The 1sσ level of LiH³⁺ at R = 1 bohr

An electron in ℝ³ has H = −½Δ − 3/r_A − 1/r_B in atomic units, with A and B fixed 1 apart. In ξ = r_A+r_B and η = r_B−r_A, 1sσ has axial angular momentum m = 0, no node in ξ and no node in η. We enclose the 1sσ eigenvalue E.

Bounds are rounded outwards (lower ones down, upper ones up). Gaps and percentages come from the printed numbers, unless stated otherwise.

At R = 0 the level is the 1s state of charge 4, at −8. At large R, 1sσ becomes A's n = 1 parabolic state with n₁ = 0, n₂ = 0, at −9/2. The multipole series −9/2 − 1/R estimates −5.500, without proof.

With E = −2p², 2r_Ar_B(H−E) splits into
X = −∂(ξ²−1)∂ + p²(ξ²−1) − 4ξ on ξ > 1 and Y = −∂(1−η²)∂ + p²(1−η²) − 2η on |η| < 1.
Let α be X's lowest eigenvalue, and β Y's lowest. Both grow with p, and they cancel at the p of 1sσ. So any p and λ with α ≥ λ ≥ −β prove E ≥ −2p², and the reverse inequalities prove the reverse.

For a lower bound take p = 1.68 and λ = −0.85, and put ν = 4/2p = 25/21 and x = 3.36(ξ−1). Expand in Laguerre functions, f = e^(−x/2) Σ cₖLₖ(x). X is the diagonal 6.72(k+1/2) − ν(ν−1) − 4, plus D†D with D = x d/dx + x/2 − 4/21. D†D is a sum of squares that link neighbouring k. Dropping the squares that reach k ≥ 2 can only lower X + 0.85. It leaves a diagonal tail ≥ 13.4 and this form, exact in the proof and rounded here:
−0.01676c₀² + 6.703c₁² + (0.1905c₀ + c₁)².
Gaussian elimination, here and below on the exact form, gives the pivots 0.0195 (c₀), 5.84 (c₁). Each negative one counts an eigenvalue under λ, and with no negative pivot, α ≥ −0.85.

On series Σ (2l+1)uₗPₗ(η) of Legendre polynomials, Y − 0.85 has the form Σ [(2l+1)(l²+l−2.85)uₗ² + 2(l+1)(uₗ−uₗ₊₁)² + 2.8224(l+1)(l+2)(uₗ−uₗ₊₂)²/(2l+3)]. Dropping the squares that reach l ≥ 4 leaves a tail ≥ 17.15 and this symmetric 4×4 band matrix:
l | diagonal | to l+1 | to l+2 | pivot
0 | 1.032 | −2 | −1.882 | 1.03
1 | 6.837 | −4 | −3.387 | 2.96
2 | 27.63 | −6 | – | 4.44
3 | 73.44 | – | – | 20.5
With no negative pivot, β ≥ 0.85 and E ≥ −2(1.68)² ≥ −5.65.

For an upper bound keep every square, but set the coefficients with k ≥ 2 or l ≥ 4 to zero, which can only raise α and β. At p = 1.66, λ = −0.888 and ν = 100/83, X + 0.888 gives
−0.03877c₀² + 6.601c₁² + (0.2048c₀ + c₁)² + (−0.7952c₁)²,
which is about −0.27 at (c₀, c₁) = (26, −1), so α < −0.888. Y − 0.888 gives Σ [(2l+1)(l²+l−2.888)uₗ² + 2(l+1)(uₗ−uₗ₊₁)² + 2.7556(l+1)(l+2)(uₗ−uₗ₊₂)²/(2l+3)], which is about −0.55 at (u₀, u₁, u₂, u₃) = (36, 14, 4, 1). So β < 0.888 and E < −5.51.

Keeping N Laguerre and L Legendre terms, and tuning p, gives these bounds on E. The spreads are the distances between the two bounds on α, and on β, at the true p.
N | L | α spread | β spread | lower | upper | gap/(−E) | time
0 | 0 | – | – | −16.8 | none | – | 4 ms
2 | 2 | 0.0004 | 2 | −11.2 | −5.1 | 110% | 6 ms
2 | 4 | 0.0004 | 0.05 | −5.597 | −5.518 | 1.4% | 7 ms
2 | 6 | 0.0004 | 8×10⁻⁵ | −5.52161 | −5.52084 | 0.014% | 6 ms
3 | 8 | 1×10⁻⁵ | 3×10⁻⁸ | −5.520987 | −5.520963 | 0.00043% | 6 ms
4 | 8 | 9×10⁻⁷ | 3×10⁻⁸ | −5.5209698 | −5.5209683 | 2.7×10⁻⁵% | 6 ms
5 | 8 | 8×10⁻⁸ | 3×10⁻⁸ | −5.52096883 | −5.52096866 | 3.1×10⁻⁶% | 6 ms
The first row, with no squares, solves 2p + 2/p − 4/p² = 6. With long cuts but one whole group of squares omitted, the bound is −9.93 without p²(1−η²) (80% too low), −7.32 without 2(1−η) (33% too low) and −5.574 without D†D (0.96% too low). The estimate −5.500 was 0.38% too high.

Uncertified, the eigenfunctions of X and Y for 1sσ have ⟨ξ⟩ = 1.316, ⟨ξ²⟩ = 1.832, ⟨η⟩ = 0.627 and ⟨η²⟩ = 0.530. So ⟨1/r_A⟩ = 2(1.316 + 0.627)/(1.832 − 0.530) = 2.98, ⟨1/r_B⟩ = 2(1.316 − 0.627)/(1.832 − 0.530) = 1.06. Their unrounded values give ⟨−½Δ⟩ = 4.49 and, by the virial theorem, dE/dR = 1.0.

Changing the number of ξ nodes from 0, cuts that reach a gap of 0.01% before rounding give:
level | ξ, η nodes | p | N | L | E
1sσ | 0, 0 | 1.7 | 3 | 6 | [−5.5212, −5.5209]
2sσ | 1, 0 | 0.90 | 4 | 5 | [−1.6141, −1.6139]
3sσ | 2, 0 | 0.62 | 6 | 5 | [−0.76634, −0.76631]
4sσ | 3, 0 | 0.47 | 10 | 4 | [−0.44657, −0.44654]
5sσ | 4, 0 | 0.38 | 17 | 4 | [−0.29210, −0.29208]
Written as −16/(2(n−δ)²), their midpoints have the quantum defects δ ≈ −0.204, −0.226, −0.231, −0.233 and −0.233.